Lower bounds from spin-reflection positivity for a 10-site piece of the square lattice in the Hubbard model

The sites, with one orbital each, lie on a square grid:

 1   2       3   4
 5   6   7   8   9
    10

The 11 nearest-neighbour bonds are 1–2, 3–4, 5–6–7–8–9, 1–5, 2–6, 3–8, 4–9 and 6–10. The Hamiltonian is H = −t Σ hᵢⱼ + U Σ nᵢ↑nᵢ↓, where hᵢⱼ = Σσ (c†ᵢσ cⱼσ + h.c.) hops along a bond. Here t = 1 and U = 4, so energies are in units of t.

E(M) is the lowest energy of this finite lattice model with 10 electrons and Sᶻ = M, that is, with total spin at least M. We certify these energies and the spin gap.

Bounds are rounded outwards (lower ones down, upper ones up), unless marked ≈. Differences and percentages come from the printed numbers, and errors marked < are rounded up.

Sites 2, 3, 5, 7, 9 and 10 form one sublattice, against four in the other, and we start from half the difference, M = 1. Exchange particles and holes for the down spins, with a sign on one sublattice. A state becomes a 210×210 matrix W, indexed by the occupations a of six up electrons and b of six down holes. H acts as L(W) = TW + WT + D∘W, where T is the spinless hopping, ∘ multiplies entries, and D(a, b) = 24 − 4a·b. The cross term is minus a Gram matrix.

Replacing a Hermitian W by |W| can't raise that term and changes no other, so some lowest state has W₀ ⪰ 0 (Lieb). If W ≻ 0 and L(W) ⪰ eW, then E(1) tr(W₀W) = tr(W₀L(W)) ≥ e tr(W₀W). This matrix form of Barta's bound needs only 210×210 factorizations for 44,100 amplitudes. The one-electron levels are ±2.3873, ±2.0494, ±0.9585, ±0.4265 and 0 (twice). W = 1 has L(W) = 2T, so the lowest six give e ≈ 2×(−5.8217) = −11.6434. The best determinant found gives −4.82764 and a converged Lanczos vector −5.56684. Errors below are measured from the latter, as shares of the correlation energy between the two, 0.73920.

The matrix exp(−βT) is a projected spin-density-wave state, and multiplying its entries by exp(−gD), a Gutzwiller factor, keeps it positive. With tr W² = 1 and δ = 10⁻⁷ added to the diagonal, the largest e and the Rayleigh quotient bracket E(1) (a dash is below −100):

β | g = 0 | g = 0.05 | g = 0.1 | g = 0.2 | g = 0.3
0.3 | [−7.1, −4.4] | [−7.7, −4.0] | [−8.2, −3.5] | [−9.1, −2.6] | [−9.8, −1.8]
0.5 | [−19, −4.93] | [−7.0, −4.92] | [−6.9, −4.68] | [−8.0, −3.8] | [−9.0, −2.8]
0.7 | [−59, −4.74] | [−14.9, −5.10] | [−6.39, −5.13] | [−7.3, −4.5] | [−8.3, −3.5]
1.5 | [–, −3.5] | [−40, −4.5] | [−14.7, −5.09] | [−7.2, −5.25] | [−7.6, −4.4]
3 | [–, −2.8] | [−55, −3.9] | [−24, −4.72] | [−12.6, −5.22] | [−10.0, −4.68]
10 | [–, −2.6] | [−79, −3.7] | [−49, −4.5] | [−65, −5.10] | [−77, −4.67]

The best lower bound here, at β = 0.7 and g = 0.1, errs by 111%, and the best upper bound, at β = 1.5 and g = 0.2, by 43%. Lanczos vectors grown from W = 1 needn't be positive, so δ is tuned for their lower bounds.

steps | least eigenvalue of W | δ | E(1) ≥ | error | E(1) ≤ | error
4 | −0.01 | 0.03 | −7.00 | 194% | −4.917 | 88%
8 | −0.01 | 0.1 | −7.03 | 198% | −5.398 | 23%
12 | −0.006 | 0.03 | −8.63 | 414% | −5.531 | 4.8%
16 | −0.003 | 0.03 | −8.90 | 451% | −5.5625 | 0.59%
24 | −7×10⁻⁵ | 0.001 | −6.55 | 133% | −5.56679 | 0.0068%
32 | 6×10⁻⁶ | 3×10⁻⁵ | −5.586 | 2.6% | −5.56684 | <0.002%

After 98 Lanczos steps, W's eigenvalues begin 0.751, 0.275, 0.262, 0.219 and 0.219. With δ = 10⁻⁹ it proves −5.56685 ≤ E(1) ≤ −5.56684, in 0.1 s. Other sectors go the same way.

M | size of W | free electrons | E(M) ≥ | E(M) ≤ | E(M) − E(M − 1)
0 | 252 | −11.6434 | −5.5669 | −5.5668 | –
1 | 210 | −11.6434 | −5.5669 | −5.5668 | [−0.0001, 0.0001]
2 | 120 | −10.7904 | −5.0633 | −5.0632 | [0.5035, 0.5037]
3 | 45 | −8.8734 | −4.2242 | −4.2241 | [0.8390, 0.8392]
4 | 10 | −4.7746 | −2.2730 | −2.2729 | [1.9511, 1.9513]
5 | 1 | 0.0000 | 0.0000 | 0.0000 | [2.2729, 2.2730]

So E(1) belongs to a triplet, no state lies more than 0.0001 below it, and the lowest state of higher spin is 0.5035 to 0.5037 above it, against 0.8530 for free electrons.